Contact wells on a line

(a) A particle on the line has H = −d²/dx² − Σgᵢδ(x − xᵢ) (ħ²/2m = 1), with g = (1, 2, 1, 3) at the points 0, 1, 2, 4. Enclose the lowest energy E₀.
(b) As in (a), with g = (1, 3, 1, 3).

Bounds are rounded outwards (lower ones down, upper ones up). Gaps and percentages come from the rounded numbers as printed.

(a) At fixed values v on the wells, the least ∫(ψ′² + κ²ψ²) is κv·Mv. A stretch of length L adds coth κL to M's diagonal at both ends and −1/sinh κL between them, and a half-line adds 1. So E₀ ≥ −κ² exactly when κM − diag g ≥ 0, and as no off-diagonal entry is positive it is enough that κ(Mv)ᵢ ≥ gᵢvᵢ for one positive v. Rational e^κ makes M rational.

κ = ln(9/2) gives (coth, 1/sinh) = (85/77, 36/77) for L = 1 and (6577/6545, 648/6545) for L = 2. With v = (1, 3, 4, 39),
  (54/77) ln(9/2) ≥ 1, as (Mv)₁ = 162/77 − 108/77 = 54/77
  (30/7) ln(9/2) ≥ 6, as (Mv)₂ = −36/77 + 510/77 − 144/77 = 30/7
  (20756/6545) ln(9/2) ≥ 4, as (Mv)₃ = −108/77 + 55208/6545 − 25272/6545 = 20756/6545
  (72738/935) ln(9/2) ≥ 117, as (Mv)₄ = −2592/6545 + 511758/6545 = 72738/935
so E₀ ≥ −ln²(9/2) > −2.2623.

κ = ln 4 gives (coth, 1/sinh) = (17/15, 8/15) for L = 1 and (257/255, 32/255) for L = 2. Then v = (0, 0, 0, 1) has Mv = (0, 0, −32/255, 512/255), and κv·Mv = (512/255) ln 4 < 3 = Σgv². So E₀ ≤ −ln²4 < −1.9218.

So −2.2623 ≤ E₀ ≤ −1.9218, a gap of 15% of |E₀|. Numerically (uncertified) E₀ ≈ −2.25839. On the same scale the lower bound misses it by 0.17%, and the upper by 15%.

(b) κ = ln 8 gives (coth, 1/sinh) = (65/63, 16/63) for L = 1 and (4097/4095, 128/4095) for L = 2. With v = (1, 1, 1, 1),
  (16/9) ln 8 ≥ 1, as (Mv)₁ = 128/63 − 16/63 = 16/9
  (14/9) ln 8 ≥ 3, as (Mv)₂ = −16/63 + 130/63 − 16/63 = 14/9
  (1022/585) ln 8 ≥ 1, as (Mv)₃ = −16/63 + 2774/1365 − 128/4095 = 1022/585
  (128/65) ln 8 ≥ 3, as (Mv)₄ = −128/4095 + 8192/4095 = 128/65
so E₀ ≥ −ln²8 > −4.33.

κ = ln 5 gives (coth, 1/sinh) = (13/12, 5/12) for L = 1 and (313/312, 25/312) for L = 2. With v = (1, 3, 1, 1),
  (5/6) ln 5 ≥ 1, as (Mv)₁ = 25/12 − 5/4 = 5/6
  (17/3) ln 5 ≥ 9, as (Mv)₂ = −5/12 + 13/2 − 5/12 = 17/3
  (59/78) ln 5 ≥ 1, as (Mv)₃ = −5/4 + 217/104 − 25/312 = 59/78
  (25/13) ln 5 ≥ 3, as (Mv)₄ = −25/312 + 625/312 = 25/13
so E₀ ≥ −ln²5 > −2.60.

κ = ln(9/2) gives (coth, 1/sinh) = (85/77, 36/77) for L = 1 and (6577/6545, 648/6545) for L = 2. Then v = (1, 2, 1, 1) has Mv = (90/77, 268/77, 7034/6545, 162/85), and κv·Mv = (90/77 + 536/77 + 7034/6545 + 162/85) ln(9/2) < 1 + 12 + 1 + 3 = Σgv². So E₀ ≤ −ln²(9/2) < −2.26.

So −2.60 ≤ E₀ ≤ −2.26, a gap of 14% of |E₀|. Numerically (uncertified) E₀ ≈ −2.460. On the same scale the lower bounds −4.33 and −2.60 miss it by 76% and 5.7%, and the upper by 8.1%.